Choosing operators to bound an electron attachment energy: 3 electrons in 4 orbitals of the radical cation of propionitrile with its C3–N bond stretched to 2.25 Å

C₃H₅N⁺, the radical cation of propionitrile (SMILES CCC#N, with its heavy atoms numbered from the left), with its C3–N bond stretched from 1.14 to 2.25 Å. We keep 3 electrons in 4 localized ROHF/6-31G* orbitals of the doublet, and freeze the other 26. Filled in the mean field: 1 = sp(C3). Half filled: 2 = p(N). Empty: 3 = p(C3), 4 = p′(N).

Let a_p and b_p remove an up and a down electron from orbital p, and E_pq = a_p†a_q + b_p†b_q. Then H = Σ h_pq E_pq + ½ Σ (pq|rs) (E_pq E_rs − δ_qr E_ps) is defined by these rounded integrals, with h_pq = h_qp and (pq|rs) = (qp|rs) = (rs|pq). Any others are set to zero. That can drop small repulsion integrals, apart from their mean field, which we add to h. With that and the rounding, this H is only a model of the active space. Energies are in millihartree.
h11 = −1848, h22 = −1258, h33 = −1431, h44 = −1269, h12 = −1, h13 = 6, h14 = −17, h23 = 35, h34 = −7
(11|11) = 668, (11|22) = 279, (11|33) = 552, (11|44) = 315, (22|22) = 696, (22|33) = 228, (22|44) = 639, (33|33) = 583, (33|44) = 250, (44|44) = 725
(12|12) = 3, (13|13) = 89, (14|14) = 28, (23|23) = 7, (24|24) = 36, (34|34) = 4
(11|13) = −2, (11|14) = 73, (11|23) = −22, (22|13) = −4, (22|14) = −59, (22|23) = 48, (22|34) = −2, (33|14) = 64, (33|23) = −26, (44|13) = −4, (44|14) = −66, (44|23) = 40, (44|34) = −2
(12|13) = −10, (12|24) = −6, (12|34) = −2, (13|34) = 17, (14|23) = −11, (24|34) = 3

Let E₁ be the lowest energy of this finite-basis H for 3 electrons with total spin 1/2 (sector 1), and E₂ that for 4 electrons with total spin 0 (sector 2), in the same orbitals. To bound E₂ − E₁ we need both energies from both sides. ⟨H⟩ is linear in the moments γ_pq = ⟨E_pq⟩ and Γ(pq|rs) = ⟨E_pq E_rs⟩ − δ_qr γ_ps, the spin-free one- and two-electron reduced density matrices (RDMs). As H is real, we can take the state to be real, with γ_pq = γ_qp and Γ(pq|rs) = Γ(rs|pq) = Γ(qp|sr). Minimizing ⟨H⟩ over all values of the moments that meet a chosen set of necessary conditions is a semidefinite program, and gives a lower bound (the variational 2-RDM method, or bootstrap).

Our operators are the excitations E_pq, the triplet excitations M_pq = √6 b_p†a_q, the singlet pairs S_pq = b_q a_p + b_p a_q, the triplet pairs T_pq = √6 a_q a_p, the hole pairs S† and T†, and c_p = √2 a_p and c†. The square roots only clear fractions. Averaging a state over all directions of its spin leaves γ and Γ unchanged, so we always do so, for trial states too. Then γ and Γ determine the averages of our operators' products. Normal ordering gives
⟨E_pq†E_rs⟩ = δ_pr γ_qs + Γ(qp|rs)
⟨M_pq†M_rs⟩ = 3δ_pr γ_qs − Γ(qp|rs) − 2Γ(qs|rp)
⟨S_pq†S_rs⟩ = Γ(pr|qs) + Γ(ps|qr)
⟨T_pq†T_rs⟩ = Γ(pr|qs) − Γ(ps|qr)
For holes, add 2δ_pq w_rs + 2δ_rs w_pq − δ_ps w_rq − δ_rq w_ps to each Γ(pq|rs), where w = δ − γ.

The N-representability conditions that we impose are:
- Sum rules, two for the number of electrons and one for the total spin: in sector 1, Σ γ_pp = 3, Σ_r Γ(pq|rr) = 2γ_pq and Σ Γ(pq|qp) = 0, and in sector 2, Σ γ_pp = 4, Σ_r Γ(pq|rr) = 3γ_pq and Σ_r Γ(pr|rq) = 0.
- Box bounds: 0 ≤ γ_pp ≤ 2, 0 ≤ Γ(pp|qq) ≤ 4, and any other γ is within ±1 and Γ within ±2.
- ⟨A†A⟩ ≥ 0 for each single operator A above.
- The square O†O has ⟨O†O⟩ ≥ 0 for every real combination O of the operators in a chosen basis, so that their moment matrix ⟨A†B⟩ is positive semidefinite. It has a block for each type of operator, and the constant 1 counts as type E. Complete blocks give the P (S, T), Q (S†, T†) and G (E, M) conditions.

This H is small enough to diagonalize, so we do that first. To make a trial state for each sector, we take the main kets of its exact lowest state, and optimize and round their amplitudes. Each trial state, which we don't normalize, gives an upper bound. In its kets, pq creates the singlet pair a_p†b_q† + a_q†b_p†, pp creates a_p†b_p†, and a lone p creates a_p†.
ψ₁ = 100|11 2⟩ − 14|33 2⟩ + 7|14 3⟩ − 4|11 3⟩ + 2|13 4⟩ − 2|22 3⟩ − |44 2⟩
Its energy is U₁ ≈ −3744.955, and its correlation energy, counted from its first ket, is 14.0. The orbitals hold 1.95, 0.99, 0.05 and 0.01 electrons.

ψ₂ = 50|11 23⟩ − 23|11 22⟩ − 13|14 23⟩ − 5|13 24⟩ + 4|14 33⟩ + 2|14 22⟩ − 2|23 44⟩
Its energy is U₂ ≈ −3963.897. The orbitals hold 1.91, 1.08, 0.92 and 0.09 electrons. We also solve each sector with complete blocks beforehand, and use those bounds and the exact energies to decide when to stop.

Each sector's gap is its U minus its lower bound, a gain is a rise of that bound, and the window on E₂ − E₁ is the sum of the two gaps. We use one basis for both sectors. We start with the operators that act only within orbitals {1, 3} or {2, 4}:
Complete blocks: c, c†
Block E: 1, E11, E13, E22, E24, E31, E33, E42, E44
Block M: M11, M13, M22, M24, M31, M33, M42, M44
Block S: all but S12, S14, S23 and S34
Block S†: all but S12†, S14†, S23† and S34†
Block T: T13, T24
Block T†: T13†, T24†
The bounds are then −5643 and −5841.

At each step we look for single operators or groups of up to three that would rule out either sector's minimizer, and shortlist them by cheap estimates that use the trial states. We try each candidate by solving both sectors again, and keep the one that narrows the window most per operator. Those that we show or work through are picked afterwards: the winner, the best for each sector alone, and a sample that favours the better ones. We give each with the lowest eigenvalue that its block would have at each sector's minimizer. It can gain only where that is negative. Choices are made before rounding, and ties or very near ties are broken arbitrarily. Gains, losses and computed bounds follow from the rounded gaps, so a very small gain or loss shows as zero. Moments, matrix entries, weights and other diagnostics are each rounded from unrounded values, so they can disagree in the last digits, or show as zero when small. Numbers are computed in floating point unless they are called proved. Proved bounds are rounded outwards, and their differences come from the printed numbers. By the minimizer we mean the optimal moments, taken near their analytic centre if they aren't unique.

The dual solution is a certificate: it writes ⟨H⟩ as the bound plus nonnegative terms, such as weighted squares. A term's slack is its value in ψ, so the slacks add up to the gap and show where the bound, or ψ, falls short. In a tight certificate, an operator's square can therefore have a large weight only if the operator nearly annihilates ψ. A certificate's split into squares isn't unique, so squares that we quote in different places can come from different splits.

Step 1. The gaps are 1898 and 1877. We try 19 candidates, and show 7.
Sector 2. Terms with most slack, taking at most one from each block: 154(2 − Γ(14|44)) has 306; 129(2 − Γ(14|22)) has 305.
The minimizer in sector 1 has Γ(11|14) = −2 (0.00 in ψ₁; coefficient 146 in ⟨H⟩, counting every term with this moment), γ11 = 1.95, γ14 = 0, γ44 = 0.01, Γ(11|11) = 1.95, Γ(11|44) = 0.01 and Γ(14|41) = −0.01. For O = M11 − M14,
⟨O†O⟩ = [3γ11 − 3Γ(11|11)] + [3γ44 − 2Γ(11|44) − Γ(14|41)] − 2[3γ14 − 3Γ(11|14)] = 0.00 + 0.02 − 12.00 = −11.98, against less than 0.1 in ψ₁.
add | eigenvalue in sector 1 | in sector 2 | gain in sector 1 | in sector 2
E14 | −3.9 | −3.9 | 1044 | 1024
E32 | −3.5 | −3.1 | 487 | 413
M12 | −11 | −12 | 357 | 469
M14 | −12 | −12 | 680 | 669
S12 | −5.2 | −4.9 | 122 | 245
S14, S23, S34 | −13 | −12 | 1082 | 1115
S12† | −5.4 | −5.4 | 125 | 267
We keep E14, which moves an electron from p′(N) to sp(C3). Since E14 takes an electron from the nearly empty p′(N), it nearly annihilates ψ₁, and its square averages to only 0.014 there. The new certificate in sector 1 has E14 in the square of E11 + 0.94 E33 + 0.47 E14 − 2.07 + …, with weight 294.

Step 2. The gaps are 854 and 853. We try 18 candidates, and show 6.
Sector 2. Terms with most slack: 103(2 + Γ(23|44)) has 202; 124(2 + Γ(22|23)) has 199; 34(2 + Γ(13|43)) has 68.
Sector 2. The off-diagonal moments that lower the minimizer's energy most, relative to ψ₂, are Γ(23|44) = −2 (−0.04 in ψ₂; coefficient 80 in ⟨H⟩), Γ(22|23) = −2 (−0.39 in ψ₂; coefficient 96 in ⟨H⟩) and Γ(11|23) = 2 (−0.80 in ψ₂; coefficient −44 in ⟨H⟩).
The minimizer in sector 1 has Γ(23|33) = 2 (0.00 in ψ₁; coefficient −52 in ⟨H⟩), Γ(23|44) = −2 (0.00 in ψ₁; coefficient 80 in ⟨H⟩), γ33 = 0.07, γ44 = 0.05, Γ(23|32) = 0, Γ(33|33) = 0.05, Γ(33|44) = 0.07 and Γ(44|44) = 0.02. For O = E23 − 0.7 E33 + 0.7 E44,
⟨O†O⟩ = [γ33 + Γ(23|32)] + 0.49[γ33 + Γ(33|33)] + 0.49[γ44 + Γ(44|44)] − 1.4Γ(23|33) + 1.4Γ(23|44) − 0.98Γ(33|44) = 0.07 + 0.06 + 0.03 − 2.80 − 2.80 − 0.07 = −5.51, against 0.07 in ψ₁.
add | eigenvalue 1 | eigenvalue 2 | gain 1 | gain 2
E21 | −3.4 | −3.6 | 103 | 165
E23 | −3.9 | −3.1 | 536 | 497
M23 | −12 | −11 | 265 | 240
M32 | −11 | −11 | 300 | 304
M32, M34, M43 | −21 | −19 | 582 | 604
S12† | −4.4 | −4.3 | 100 | 162
We keep E23, which moves an electron from p(C3) to p(N). Since E23 takes an electron from the nearly empty p(C3), it nearly annihilates ψ₁, and its square averages to only 0.028 there. The new certificate in sector 1 has E23 in the square of E33 + 0.94 E11 − 0.58 E23 − 0.12 E22 − 1.68 + …, with weight 114, and its cross terms with E23 supply 16 of the coefficient 96 of Γ(22|23) in ⟨H⟩.

Step 3. The gaps are 318 and 356. We try 19 candidates, and show 7.
Sector 1. Terms with most slack: 34(2 + Γ(13|34)) has 68; 34(2 + Γ(13|43)) has 68; 20(2 − Γ(12|13)) has 40.
Sector 2. Terms with most slack: 34(2 + Γ(13|43)) has 68; 36(2 − Γ(12|24)) has 60; 25(2 + Γ(24|43)) has 51.
Sector 2. Off the diagonal, the energy is lowered most by Γ(11|23) = 1.31 (−0.80 in ψ₂; coefficient −44 in ⟨H⟩), Γ(13|34) = −2 (0.04 in ψ₂; coefficient 34 in ⟨H⟩), Γ(13|43) = −2 (0.00 in ψ₂; coefficient 34 in ⟨H⟩) and Γ(14|44) = 0.33 (0.01 in ψ₂; coefficient −132 in ⟨H⟩).
The minimizer in sector 2 has Γ(13|43) = −2 (0.00 in ψ₂; coefficient 34 in ⟨H⟩), Γ(24|43) = −2 (0.03 in ψ₂; coefficient 6 in ⟨H⟩), γ33 = 0.98, γ44 = 0.36, Γ(13|31) = −0.98, Γ(13|42) = 0.00, Γ(24|42) = −0.25 and Γ(34|43) = 0.07. For O = E34 + 0.8 E13 + 0.7 E24,
⟨O†O⟩ = [γ44 + Γ(34|43)] + 0.64[γ33 + Γ(13|31)] + 0.49[γ44 + Γ(24|42)] + 1.6Γ(13|43) + 1.4Γ(24|43) + 1.12Γ(13|42) = 0.43 + 0.00 + 0.05 − 3.20 − 2.80 + 0.00 = −5.52, against 0.16 in ψ₂.
add | eigenvalue 1 | eigenvalue 2 | gain 1 | gain 2
E12 | −4.0 | −4.1 | 128 | 188
E34 | −5.3 | −4.8 | 154 | 211
E43 | −5.3 | −4.7 | 156 | 173
M14 | −6.6 | −6.6 | 100 | 93
M21 | −7.2 | −8.3 | 65 | 100
M34 | −12 | −11 | 104 | 140
T12†, T14†, T34† | −3.4 | −3.8 | 82 | 113
We keep E34, which moves an electron from p′(N) to p(C3).

Step 4. The gaps are 163.6 and 144.9. We try 16 candidates, and show 8.
The minimizer in sector 1 has Γ(12|13) = 2 (0.01 in ψ₁; coefficient −20 in ⟨H⟩), γ11 = 1.82, γ33 = 0.18, Γ(11|22) = 1.21, Γ(11|33) = 0.13, Γ(12|21) = −0.61 and Γ(13|31) = −0.13. For O = M13 + 0.8 M21,
⟨O†O⟩ = [3γ33 − 2Γ(11|33) − Γ(13|31)] + 0.64[3γ11 − 2Γ(11|22) − Γ(12|21)] − 4.8Γ(12|13) = 0.41 + 2.34 − 9.60 = −6.85, against 1.9 in ψ₁.
add | eigenvalue 1 | eigenvalue 2 | gain 1 | gain 2
E12 | −4.0 | −3.1 | 130.5 | 80.6
M12 | −8.1 | −8.1 | 125.9 | 86.8
M21 | −7.0 | −7.5 | 58.4 | 67.6
M23 | −4.3 | −4.3 | 43.3 | 19.4
S14 | −3.8 | −3.6 | 35.7 | 24.1
S23 | −2.8 | −3.0 | 40.7 | 40.8
T34 | −0.93 | −1.1 | 12.2 | 11.2
T12† | −2.7 | −1.1 | 60.6 | 11.2
We keep M12, which moves an electron from p(N) to sp(C3) and flips its spin.

Step 5. The gaps are 37.7 and 58.1. We try 23 candidates, and show 8.
The minimizer in sector 1 has Γ(13|34) = −0.98 (0.00 in ψ₁; coefficient 34 in ⟨H⟩) and Γ(11|44) = 0.73 (0.01 in ψ₁). For A = M14 and B = M33,
⟨A†A⟩ = 3γ44 − 2Γ(11|44) − Γ(14|41) = 0
⟨A†B⟩ = −2Γ(13|34) − Γ(14|33) = 1.86, ⟨B†B⟩ = 3γ33 − 3Γ(33|33) = 0.35
So O = A − 0.9B has ⟨O†O⟩ = −3.1, against 0.02 in ψ₁.
add | eigenvalue 1 | eigenvalue 2 | gain 1 | gain 2
E21 | −0.11 | −0.15 | 3.8 | 1.2
E32 | −0.23 | −1.5 | 4.4 | 19.8
E43 | −1.0 | −0.29 | 13.9 | 2.9
M14 | −1.9 | −0.55 | 15.5 | 11.2
S23 | −0.59 | −1.6 | 8.7 | 14.0
S34 | −1.0 | −0.58 | 11.8 | 1.8
T34 | −0.89 | −0.090 | 7.9 | 0.5
T12†, T34† | −0.33 | −0.39 | 1.2 | 1.6
We keep M14, which moves an electron from p′(N) to sp(C3) and flips its spin. The new certificate in sector 1 has M14 in the square of M14 − 0.41 M11 − 0.25 M33 + 0.23 M44 + …, with weight 24, and its cross terms with M14 supply 24 of the coefficient 34 of Γ(13|34) in ⟨H⟩.

Step 6. The gaps are 22.19 and 46.9. We try 21 candidates, and show 10.
Sector 1. Slack in each block or other part of the certificate, leaving out any that rounds to zero: single operators 1.6, E 7.2, M 10.3, S 1.6, S† 1.0, c 0.5.
Sector 1. Terms with most slack: the square of M12 + 0.37 M13 + 0.14 M42 + 0.13 M31 + … with weight 26 has 7; the square of E13 + 0.27 E31 + 0.23 E34 − 0.26 + … with weight 106 has 3.9.
Sector 1. Off the diagonal, the energy is lowered most by Γ(23|33) = 0.34 (0.00 in ψ₁; coefficient −52 in ⟨H⟩), Γ(22|23) = −0.15 (0.00 in ψ₁; coefficient 96 in ⟨H⟩) and Γ(11|14) = −0.09 (0.00 in ψ₁; coefficient 146 in ⟨H⟩).
Sector 2. Terms with most slack: the square of E22 + 0.85 E44 − 0.45 E14 − 1.04 + … with weight 179 has 16; the square of T24 − 0.22 T13 with weight 15 has 5; the square of T13† − 0.22 T24† with weight 15 has 5.
The minimizer in sector 1 has Γ(12|31) = 0.67 (0.04 in ψ₁; coefficient −20 in ⟨H⟩). For A = S13† and B = S12†,
⟨A†A⟩ = 2 − γ11 − γ33 + Γ(11|33) + Γ(13|31) = 0.00
⟨A†B⟩ = −γ23 + Γ(11|23) + Γ(12|31) = 0.54, ⟨B†B⟩ = 2 − γ11 − γ22 + Γ(11|22) + Γ(12|21) = 0.11
So O = A − 0.9B has ⟨O†O⟩ = −0.88, against 0.018 in ψ₁.
add | eigenvalue 1 | eigenvalue 2 | gain 1 | gain 2
E12 | −0.92 | −0.28 | 13.77 | 2.7
E32 | −0.27 | −1.5 | 4.11 | 17.2
M23 | −1.4 | −2.9 | 9.42 | 10.2
M32 | −0.45 | −0.85 | 1.84 | 2.5
S14 | −0.16 | −0.020 | 3.78 | 0.1
S23 | −0.90 | −1.5 | 12.41 | 10.4
S12† | −0.49 | −0.25 | 10.36 | 2.5
S23† | −0.52 | −1.6 | 5.74 | 10.2
T12, T34 | −0.24 | −0.62 | 2.62 | 4.1
T12†, T34† | −0.81 | −0.62 | 6.52 | 4.1
We keep S23, which takes a singlet pair from p(N) and p(C3). The new certificate in sector 1 has S23 in the square of S33 − 0.72 S23 + 0.26 S11 − 0.14 S22 + …, with weight 17, and its cross terms with S23 supply −50 of the coefficient −52 of Γ(23|33) in ⟨H⟩.

Step 7. The gaps are 9.78 and 36.5. We try 18 candidates, and show 6.
The minimizer in sector 1 has Γ(11|34) = 0.089 (0.00 in ψ₁; coefficient 0 in ⟨H⟩), Γ(11|33) = 0.03, Γ(11|44) = 0.00, Γ(13|31) = −0.03, Γ(13|41) = −0.040 and Γ(14|41) = 0.00. For O = S13 − S14,
⟨O†O⟩ = [Γ(11|33) + Γ(13|31)] + [Γ(11|44) + Γ(14|41)] − 2[Γ(11|34) + Γ(13|41)] = 0.000 + 0.000 − 0.098 = −0.098, against 0.016 in ψ₁.
add | eigenvalue 1 | eigenvalue 2 | gain 1 | gain 2
E21 | −0.085 | −0.16 | 2.63 | 5.4
E32 | −0.082 | −0.22 | 0.48 | 9.2
M43 | −0.12 | −0.24 | 0.37 | 4.8
S14 | −0.090 | −0.067 | 1.61 | 1.2
S34 | −0.13 | −0.25 | 1.21 | 0.2
T14 | −0.11 | −0.010 | 0.41 | 0.0
We keep E32, which moves an electron from p(N) to p(C3).

Step 8. The gaps are 9.30 and 27.29. We try 19 candidates, and show 6.
Sector 2. Slack by part: single operators 0.6, E 17.0, M 4.7, S 1.9, S† 3.1.
The minimizer in sector 1 has Γ(14|23) = 0.20 (0.12 in ψ₁; coefficient −22 in ⟨H⟩) and Γ(14|14) = −0.16 (−0.02 in ψ₁; coefficient 28 in ⟨H⟩). For A = E14, B = E32, C = E44 and D = E41,
⟨A†A⟩ = γ44 + Γ(14|41) = 0.0457
⟨A†B⟩ = Γ(14|23) = 0.197, ⟨B†B⟩ = γ22 + Γ(23|32) = 0.97
⟨A†C⟩ = Γ(14|44) = 0.013, ⟨B†C⟩ = Γ(23|44) = −0.016, ⟨C†C⟩ = γ44 + Γ(44|44) = 0.05
⟨A†D⟩ = Γ(14|14) = −0.158, ⟨B†D⟩ = Γ(14|32) = 0.00, ⟨C†D⟩ = γ14 + Γ(14|44) = −0.02, ⟨D†D⟩ = γ11 + Γ(14|41) = 1.92
So O = A − 0.2B − 0.2C + 0.1D has ⟨O†O⟩ = −0.010, against 0.023 in ψ₁.
add | eigenvalue 1 | eigenvalue 2 | gain 1 | gain 2
E12 | −0.076 | −0.26 | 2.13 | 1.50
E12, E21, E43 | −0.093 | −0.40 | 4.57 | 8.98
E21 | −0.059 | −0.21 | 2.35 | 5.04
E41 | −0.015 | −0.0042 | 0.72 | 0.23
S14 | −0.065 | −0.040 | 1.28 | 0.21
T34† | 0.042 | −0.21 | 0.00 | 3.33
We keep E21, which moves an electron from sp(C3) to p(N).

Step 9. The gaps are 6.95 and 22.25. We try 23 candidates, and show 10.
The minimizer in sector 2 has Γ(24|42) = −0.02 (−0.08 in ψ₂; coefficient 36 in ⟨H⟩), Γ(22|44) = 0.05 (0.09 in ψ₂), Γ(12|24) = 0.37 (0.31 in ψ₂; coefficient −12 in ⟨H⟩), Γ(11|22) = 2.09, Γ(12|21) = −1.04 and Γ(14|22) = −0.36. For O = T24 − 0.2 T12,
⟨O†O⟩ = [Γ(22|44) − Γ(24|42)] + 0.04[Γ(11|22) − Γ(12|21)] − 0.4[Γ(12|24) − Γ(14|22)] = 0.070 + 0.125 − 0.292 = −0.097, against 0.028 in ψ₂.
add | eigenvalue 1 | eigenvalue 2 | gain 1 | gain 2
E12 | −0.062 | −0.19 | 1.17 | 1.96
E41 | −0.014 | −0.022 | 0.48 | 0.46
E43 | −0.065 | −0.063 | 1.09 | 1.07
M21 | −0.017 | −0.059 | 0.35 | 0.26
M41 | −0.014 | −0.029 | 0.21 | 0.06
S12 | −0.044 | −0.012 | 0.84 | 0.12
S14 | −0.068 | −0.017 | 1.46 | 0.11
S12†, S34† | −0.012 | −0.28 | 0.04 | 1.85
S23† | −0.011 | −0.13 | 0.07 | 1.97
T12 | −0.030 | −0.12 | 0.56 | 1.39
We keep E12, which moves an electron from p(N) to sp(C3). To see why E12 and E42 go together, note that E12|14 23⟩ = −E42|11 23⟩ and E12|13 24⟩ = −E42|11 23⟩. In ψ₂, |14 23⟩, |13 24⟩ and |11 23⟩ have amplitudes −13, −5 and 50, so they cancel in E12 − 0.36 E42. Its square averages to 0.016 in ψ₂, against 0.11 for E12 alone. The new certificate in sector 2 has E12 in the square of E12 − 0.33 E42 − 0.27 E13 − 0.21 + …, with weight 18, and its cross terms with E12 supply all of the coefficient −12 of Γ(12|24) in ⟨H⟩.

Step 10. The gaps are 5.78 and 20.29. We try 24 candidates, and show 8.
Sector 1. Terms with most slack: the square of S44 + 0.14 S33 − 0.12 S23 + 0.11 S11 + … with weight 76 has 1.9; the square of M13 + 0.65 M12 + 0.14 M42 − 0.14 M31 + … with weight 23 has 0.9; the square of E12 − 0.85 E13 − 0.59 E34 − 0.24 E24 + … with weight 24 has 0.7.
The minimizer in sector 2 has Γ(11|33) = 1.53 (1.74 in ψ₂) and Γ(14|32) = −0.08 (0.06 in ψ₂; coefficient −22 in ⟨H⟩). For A = S13†, B = S12† and C = S24†,
⟨A†A⟩ = 2 − γ11 − γ33 + Γ(11|33) + Γ(13|31) = 0.002
⟨A†B⟩ = −γ23 + Γ(11|23) + Γ(12|31) = 0.067, ⟨B†B⟩ = 2 − γ11 − γ22 + Γ(11|22) + Γ(12|21) = 0.19
⟨A†C⟩ = Γ(12|34) + Γ(14|32) = −0.04, ⟨B†C⟩ = −γ14 + Γ(12|24) + Γ(14|22) = 0.30, ⟨C†C⟩ = 2 − γ22 − γ44 + Γ(22|44) + Γ(24|42) = 0.76
So O = A − 0.6B + 0.3C has ⟨O†O⟩ = −0.074, against 0.014 in ψ₂.
add | eigenvalue 1 | eigenvalue 2 | gain 1 | gain 2
E43 | −0.055 | −0.087 | 1.05 | 1.98
M21 | −0.011 | −0.0018 | 0.28 | 0.01
S14 | −0.059 | −0.030 | 1.36 | 0.55
S12† | 0.0017 | −0.056 | 0.00 | 1.06
S12†, S34† | 0.0002 | −0.18 | 0.00 | 1.26
S34† | 0.0007 | −0.10 | 0.00 | 0.26
T12 | −0.0048 | −0.030 | 0.11 | 0.28
T12, T14 | −0.14 | −0.073 | 0.87 | 0.72
We keep E43, which moves an electron from p(C3) to p′(N).

Step 11. The gaps are 4.73 and 18.31. We try 21 candidates, and show 11.
Sector 2. Terms with most slack: the square of E22 + 0.94 E44 − 0.51 E14 − 1.12 + … with weight 221 has 9.8.
Sector 2. Off the diagonal, the energy is lowered most by Γ(14|44) = 0.06 (0.01 in ψ₂; coefficient −132 in ⟨H⟩), Γ(13|13) = −0.06 (0.00 in ψ₂; coefficient 89 in ⟨H⟩) and Γ(14|23) = 0.48 (0.29 in ψ₂; coefficient −22 in ⟨H⟩).
The minimizer in sector 1 has Γ(14|44) = 0.016 (0.000 in ψ₁; coefficient −132 in ⟨H⟩), Γ(13|42) = 0.015 (0.004 in ψ₁; coefficient 0 in ⟨H⟩), Γ(11|44) = 0.011, Γ(12|43) = 0.006, Γ(14|41) = 0.005, Γ(22|33) = 0.023, Γ(23|32) = −0.020, Γ(24|34) = −0.004 and Γ(44|44) = 0.011. For O = S14 − 0.9 S23 − 0.8 S44,
⟨O†O⟩ = [Γ(11|44) + Γ(14|41)] + 0.81[Γ(22|33) + Γ(23|32)] + 1.28Γ(44|44) − 1.8[Γ(12|43) + Γ(13|42)] − 3.2Γ(14|44) + 2.88Γ(24|34) = 0.016 + 0.002 + 0.014 − 0.038 − 0.051 − 0.012 = −0.069, against less than 0.0001 in ψ₁.
add | eigenvalue 1 | eigenvalue 2 | gain 1 | gain 2
E41 | −0.017 | −0.00073 | 1.00 | 0.02
M21 | −0.012 | −0.00031 | 0.31 | 0.00
M23 | −0.0021 | −0.056 | 0.02 | 0.19
M34 | −0.018 | −0.039 | 0.07 | 0.07
S14 | −0.033 | −0.043 | 0.94 | 0.88
S34 | −0.012 | −0.044 | 0.08 | 0.16
S12† | −0.00013 | −0.062 | 0.00 | 1.15
S14† | −0.0073 | −0.045 | 0.03 | 1.30
S23† | −0.015 | −0.076 | 0.17 | 1.31
T12, T14, T23 | −0.0061 | −0.0088 | 0.14 | 0.01
T14†, T23†, T34† | 0.028 | −0.0088 | 0.00 | 0.01
We keep S14, which takes a singlet pair from sp(C3) and p′(N). The new certificate in sector 1 has S14 in the square of S44 + 0.85 S23 − 0.73 S14 − 0.55 S33 + …, with weight 20, and its cross terms with S14 supply −57 of the coefficient −132 of Γ(14|44) in ⟨H⟩.

Step 12. The gaps are 3.79 and 17.43. We try 22 candidates, and show 8.
Sector 1. Terms with most slack: the square of S44 + 0.14 S22 + 0.12 S33 − 0.09 S23 + … with weight 96 has 1.2; the square of E12 − 0.57 E13 − 0.42 E43 + 0.53 + … with weight 19 has 1.0; the square of M13 + 0.23 M12 − 0.17 M24 − 0.15 M31 + … with weight 41 has 0.29.
The minimizer in sector 2 has Γ(11|11) = 1.73 (1.81 in ψ₂) and Γ(13|13) = −0.05 (0.00 in ψ₂; coefficient 89 in ⟨H⟩). For A = S11†, B = S33† and C = S23†,
⟨A†A⟩ = 4 − 4γ11 + 2Γ(11|11) = 0.04
⟨A†B⟩ = 2Γ(13|13) = −0.10, ⟨B†B⟩ = 4 − 4γ33 + 2Γ(33|33) = 0.48
⟨A†C⟩ = 2Γ(12|13) = 0.13, ⟨B†C⟩ = −2γ23 + 2Γ(23|33) = 0.78, ⟨C†C⟩ = 2 − γ22 − γ33 + Γ(22|33) + Γ(23|32) = 1.75
So O = A + 0.7B − 0.4C has ⟨O†O⟩ = −0.13, against 0.026 in ψ₂.
add | eigenvalue 1 | eigenvalue 2 | gain 1 | gain 2
M23 | −0.0056 | −0.13 | 0.05 | 0.31
S12 | −0.024 | −0.025 | 0.79 | 0.23
S12† | 0.0015 | −0.074 | 0.00 | 1.24
S12†, S23†, S34† | −0.012 | −0.15 | 0.14 | 3.73
S14† | 0.0015 | −0.019 | 0.00 | 0.50
S23† | −0.012 | −0.10 | 0.14 | 1.76
T12 | −0.0083 | 0.020 | 0.32 | 0.00
T12, T14, T23 | −0.0084 | −0.017 | 0.32 | 0.03
We keep S23†, which puts a singlet pair into p(N) and p(C3).

Step 13. The gaps are 3.65 and 15.67. We try 21 candidates, and show 7.
The minimizer in sector 2 has Γ(11|33) = 1.58 (1.74 in ψ₂) and Γ(12|31) = 0.46 (0.39 in ψ₂; coefficient −20 in ⟨H⟩). For A = S13† and B = S12†,
⟨A†A⟩ = 2 − γ11 − γ33 + Γ(11|33) + Γ(13|31) = 0.002
⟨A†B⟩ = −γ23 + Γ(11|23) + Γ(12|31) = 0.102, ⟨B†B⟩ = 2 − γ11 − γ22 + Γ(11|22) + Γ(12|21) = 0.15
So O = A − 0.5B has ⟨O†O⟩ = −0.063, against 0.018 in ψ₂.
add | eigenvalue 1 | eigenvalue 2 | gain 1 | gain 2
M32 | −0.0024 | −0.43 | 0.03 | 0.95
S12 | −0.027 | −0.024 | 0.83 | 0.49
S12† | −0.000033 | −0.087 | 0.00 | 1.83
S12†, S34† | −0.00015 | −0.15 | 0.00 | 1.97
S14† | −0.00058 | −0.0091 | 0.01 | 0.27
T12 | −0.012 | 0.0072 | 0.44 | 0.00
T14†, T23†, T34† | 0.023 | −0.016 | 0.00 | 0.05
We keep S12†, which puts a singlet pair into sp(C3) and p(N). The new certificate in sector 2 has S12† in the square of S13† − 0.09 S12† + 0.06 S24† + 0.06 S11† + …, with weight 136, and its cross terms with S12† supply −23 of the coefficient −44 of Γ(11|23) in ⟨H⟩.

Step 14. The gaps are 3.65 and 13.84. We try 20 candidates, and show 7.
The minimizer in sector 1 has γ11 = 1.945 (1.953 in ψ₁) and Γ(11|44) = 0.024 (0.008 in ψ₁). For A = M11, B = M33, C = M44 and D = M34,
⟨A†A⟩ = 3γ11 − 3Γ(11|11) = 0.01044
⟨A†B⟩ = −Γ(11|33) − 2Γ(13|31) = 0.00952, ⟨B†B⟩ = 3γ33 − 3Γ(33|33) = 0.0391
⟨A†C⟩ = −Γ(11|44) − 2Γ(14|41) = −0.01800, ⟨B†C⟩ = −Γ(33|44) − 2Γ(34|43) = 0.0126, ⟨C†C⟩ = 3γ44 − 3Γ(44|44) = 0.0613
⟨A†D⟩ = −Γ(11|34) − 2Γ(13|41) = 0.0004, ⟨B†D⟩ = 3γ34 − 3Γ(33|34) = 0.0060, ⟨C†D⟩ = −3Γ(34|44) = −0.0127, ⟨D†D⟩ = 3γ44 − 2Γ(33|44) − Γ(34|43) = 0.052
So O = A − 0.4B + 0.4C + 0.1D has ⟨O†O⟩ = −0.00044, against 0.013 in ψ₁.
add | eigenvalue 1 | eigenvalue 2 | gain 1 | gain 2
M21, M34 | −0.0065 | −0.028 | 0.17 | 0.06
M23, M34, M41 | −0.017 | −0.034 | 0.17 | 0.26
M34 | −0.0036 | −0.012 | 0.05 | 0.01
S12 | −0.027 | −0.0085 | 0.83 | 0.15
S12, S34 | −0.043 | −0.011 | 1.01 | 0.19
S14† | −0.00059 | −0.014 | 0.01 | 0.33
S34† | −0.00017 | −0.010 | 0.00 | 0.14
We keep S12, which takes a singlet pair from sp(C3) and p(N).

With 14 operators added, the gaps are 2.823 and 13.69. We stop here, because little is left to gain in this way. Complete blocks would leave 1.721 and 12.63. This is what each of the earlier choices is now worth:
operators | loss in sector 1 if removed | in sector 2
E14 | 155.2 | 241.1
E23 | 1.29 | 30.8
E34 | 0.64 | 0.91
M12 | 0.23 | 0.38
M14 | 0.074 | 0.00
S23 | 0.74 | 0.57
E32 | 0.135 | 11.14
E21 | 0.20 | 0.10
E12 | 0.34 | 3.24
E43 | 0.95 | 2.94
S14 | 0.90 | 1.94
S23† | 0.18 | 2.42
S12† | 0.000 | 1.49

The sum-of-squares certificate for the conditions that we chose, rounded to rational numbers and verified in exact arithmetic, proves E₁ ≥ −3747.779. These are some of its main squares:
weight | operator | slack
210 | E33 + E11 + 0.51 E14 − 1.9 + … | 0.28
100 | E13 + 0.17 E43 + 0.14 E31 − 0.06 E34 + … | 0.23
38 | M13 + 0.3 M12 − 0.27 M24 − 0.15 M31 + … | 0.31
26 | S11† − 0.15 S13† + 0.14 S33† − 0.1 S23† + … | 0.35
The sum E11 + E33 counts the electrons in sp(C3) and p(C3) together, and that number fluctuates much less than its parts: its variance is 0.0023 in ψ₁, against 0.083 for E33 alone.

The sum-of-squares certificate for the conditions that we chose, rounded to rational numbers and verified in exact arithmetic, proves E₂ ≥ −3977.59. These are some of its main squares:
weight | operator | slack
273 | E22 + 0.81 E44 − 0.46 E14 − 1.2 + … | 8.6
79 | S11† + 0.25 S33† + 0.08 S44† − 0.08 S23† + … | 0.8
53 | E12 − 0.35 E42 − 0.17 E43 + 0.08 E13 + … | 0.4
15 | E34 + 0.43 E31 + 0.31 E24 − 0.2 E21 + … | 0.1
Note that S11†|23 44⟩ = S44†|11 23⟩. These kets have amplitudes −2 and 50 in ψ₂, so they cancel in S11† + 0.04 S44†. Its square averages to 0.00056 in ψ₂, against 0.0053 for S11† alone.

With the trial states, we have proved −3747.78 ≤ E₁ ≤ −3744.95 and −3977.59 ≤ E₂ ≤ −3963.89, and so −232.64 ≤ E₂ − E₁ ≤ −216.11. In particular, sector 2 is the lower. This holds for this rounded H, and is not a bound for the real molecule. Our earlier diagonalization gave E₂ − E₁ ≈ −220.24.